A sum of squares for the transverse-field Ising model on an infinite sawtooth chain

Each site has a spin ½ with Pauli matrices X, Y, Z, and a string is a product of these. H is the sum of h over all shifts of the site numbers by multiples of 2. Enclose the ground-state energy per cell, e₀, for
  (a) h = 3Z₁Z₂ + 3Z₁Z₃ + Z₂Z₃ − 4X₁ − 4X₂
  (b) h = Z₁Z₂ + Z₁Z₃ + Z₂Z₃ − 4X₁ − 4X₂
  (c) h = −3Z₁Z₂ − 2Z₁Z₃ − 2Z₂Z₃ − 2X₁ − X₂

Bounds are rounded outwards (lower ones down, upper ones up). Unless stated otherwise, percentages come from the rounded numbers as printed.

(a) Giving each term its own lowest eigenvalue, e₀ ≥ −15. The aim is to write the energy as a constant plus squares A†A, whose means cannot be negative. H is unchanged by shifts. Average the ground state over them, and write ≃ between operators that then have equal means. In A†A, two strings with real coefficients leave a cross term only if they commute, and a relative factor i reverses that. Take
  A₁ = 6 + 3Z₁Z₃ − 6X₁ + 2iZ₁Y₂ − 2Z₁Z₅
    A₁†A₁ = 89 + 36Z₁Z₃ − 72X₁ − 24Z₁Z₅ − 12Z₃Z₅ − 24Y₁Y₂ ≃ 89 + 24Z₁Z₃ − 72X₁ − 24Z₁Z₅ − 24Y₁Y₂
  A₂ = 2 − 3X₃ + iZ₁Y₃ + iZ₃Y₄ + iY₃Z₅
    A₂†A₂ = 16 − 12X₃ + 6Z₁Z₃ − 6Y₃Y₄ + 6Z₃Z₅ + 2Z₁Z₅ ≃ 16 − 12X₁ + 12Z₁Z₃ − 6Y₁Y₂ + 2Z₁Z₅
  A₃ = 6Z₁ + 9Z₂ + 2Z₃ − 3iY₁ − 8iY₂
    A₃†A₃ = 194 + 108Z₁Z₂ + 24Z₁Z₃ − 36X₁ + 36Z₂Z₃ − 144X₂ + 48Y₁Y₂
Let W = A₁†A₁ + 12A₂†A₂ + 2A₃†A₃, and compare it with the energy term by term:
operator | coefficient in W | in 72h
Z₁Z₂ | 2·108 = 216 | 216
Z₁Z₃ | 24 + 12·12 + 2·24 = 216 | 216
Z₂Z₃ | 2·36 = 72 | 72
X₁ | −72 + 12·(−12) + 2·(−36) = −288 | −288
X₂ | 2·(−144) = −288 | −288
Z₁Z₅ | −24 + 12·2 = 0 | 0
Y₁Y₂ | −24 + 12·(−6) + 2·48 = 0 | 0
1 | 89 + 12·16 + 2·194 = 669 | 0
So 72h ≃ W − 669. As ⟨W⟩ ≥ 0, e₀ ≥ −223/24 ≥ −9.2917.

For an upper bound, take these blocks side by side (unnormalized, with Z = 1 on ↑), repeated every four sites:
  |↑↑⟩ + |↑↓⟩ + 3|↓↑⟩ + 2|↓↓⟩ on sites 1 and 2, with ⟨X₁⟩ = 2/3, ⟨Z₁⟩ = −11/15, ⟨X₂⟩ = 14/15, ⟨Z₂⟩ = 1/3, ⟨Z₁Z₂⟩ = −1/3
  2|↑↑⟩ + 3|↑↓⟩ + |↓↑⟩ + |↓↓⟩ on sites 3 and 4, with ⟨X₃⟩ = 2/3, ⟨Z₃⟩ = 11/15, ⟨X₄⟩ = 14/15, ⟨Z₄⟩ = ⟨Z₃Z₄⟩ = −1/3
A term's mean is the product of its parts' means in the blocks. The terms of h and of its shift by 2 give e₀ ≤ [3·(−1/3) + 3·(−11/15)·(11/15) + (1/3)·(11/15) − 4·(2/3) − 4·(14/15) + 3·(−1/3) + 3·(11/15)·(−11/15) + (−1/3)·(−11/15) − 4·(2/3) − 4·(14/15)]/2 = −1973/225 ≤ −8.7688.

Hence −9.2917 ≤ e₀ ≤ −8.7688, a gap of 6.0% of the trial energy's depth below the spectrum's mean (at 0). A ring of 12 sites gives −9.066 (uncertified). Of the unrounded lower bound's slack in that ring, in shares rounded to add up, the squares in turn hold 55%, 32%, 13%.

(b) Term by term, e₀ ≥ −11. Average as before. Take
  A₁ = 4 + Z₁Z₂ + Z₂Z₃ − 4X₂
    A₁² = 34 + 8Z₁Z₂ + 8Z₂Z₃ − 32X₂ + 2Z₁Z₃
  A₂ = 5 + Z₁Z₃ − 5X₁
    A₂² = 51 + 10Z₁Z₃ − 50X₁
Let W = 5A₁² + 3A₂²:
operator | in W | in 40h
Z₁Z₂ | 5·8 = 40 | 40
Z₁Z₃ | 5·2 + 3·10 = 40 | 40
Z₂Z₃ | 5·8 = 40 | 40
X₁ | 3·(−50) = −150 | −160
X₂ | 5·(−32) = −160 | −160
1 | 5·34 + 3·51 = 323 | 0
So 40h ≃ W − 323 − 10X₁. As ⟨W⟩ ≥ 0 and no string's mean exceeds 1 in size, e₀ ≥ (−323 − 10)/40 = −8.325.

For an upper bound, take the state, repeated every two sites:
  6|↑↑⟩ + 7|↑↓⟩ + 7|↓↑⟩ + 6|↓↓⟩ on sites 2 and 3, with ⟨X₂⟩ = ⟨X₃⟩ = 84/85, ⟨Z₂⟩ = ⟨Z₃⟩ = 0, ⟨Z₂Z₃⟩ = −13/85
This gives ⟨h⟩ = −13/85 − 4·(84/85) − 4·(84/85) = −137/17 ≤ −8.0588.

Hence −8.325 ≤ e₀ ≤ −8.0588, a gap of 3.3% of the trial energy's depth below the spectrum's mean (at 0). A ring of 12 sites gives −8.166. The squares hold 41%, 55%, and the leftover terms 4%.

(c) Term by term, e₀ ≥ −10. Average as before. Take
  A₁ = 10 − 10Z₁Z₂ − 3X₂ + 3iY₁Z₂
    A₁†A₁ = 218 − 200Z₁Z₂ − 60X₂ − 60X₁ − 18Y₁Y₂
  A₂ = 10 − 5Z₁Z₃ − 5Z₂Z₃ − 3X₃ − 3iZ₃Y₄ + 3iY₄Z₅
    A₂†A₂ = 177 − 100Z₁Z₃ − 100Z₂Z₃ − 60X₃ + 50Z₁Z₂ + 18Y₃Y₄ − 18Z₃Z₅ ≃ 177 − 118Z₁Z₃ − 100Z₂Z₃ − 60X₁ + 50Z₁Z₂ + 18Y₁Y₂
Let W = A₁†A₁ + A₂†A₂:
operator | in W | in 60h
Z₁Z₂ | −200 + 50 = −150 | −180
Z₁Z₃ | −118 | −120
Z₂Z₃ | −100 | −120
X₁ | −60 − 60 = −120 | −120
X₂ | −60 | −60
Y₁Y₂ | −18 + 18 = 0 | 0
1 | 218 + 177 = 395 | 0
So 60h ≃ W − 395 − 30Z₁Z₂ − 2Z₁Z₃ − 20Z₂Z₃. Thus e₀ ≥ (−395 − 30 − 2 − 20)/60 = −7.45.

For an upper bound, take these blocks side by side, repeated every two sites:
  |↑⟩ + 7|↓⟩ on site 1, with ⟨X₁⟩ = 7/25, ⟨Z₁⟩ = −24/25
  |↑⟩ + 7|↓⟩ on site 2, with ⟨X₂⟩ = 7/25, ⟨Z₂⟩ = −24/25
This gives ⟨h⟩ = −3·(−24/25)·(−24/25) − 2·(−24/25)·(−24/25) − 2·(−24/25)·(−24/25) − 2·(7/25) − 7/25 = −7.2912.

Hence −7.45 ≤ e₀ ≤ −7.2912, a gap of 2.2% of the trial energy's depth below the spectrum's mean (at 0). A ring of 12 sites gives −7.324. The squares hold 22%, 46%, and the leftover terms 32%.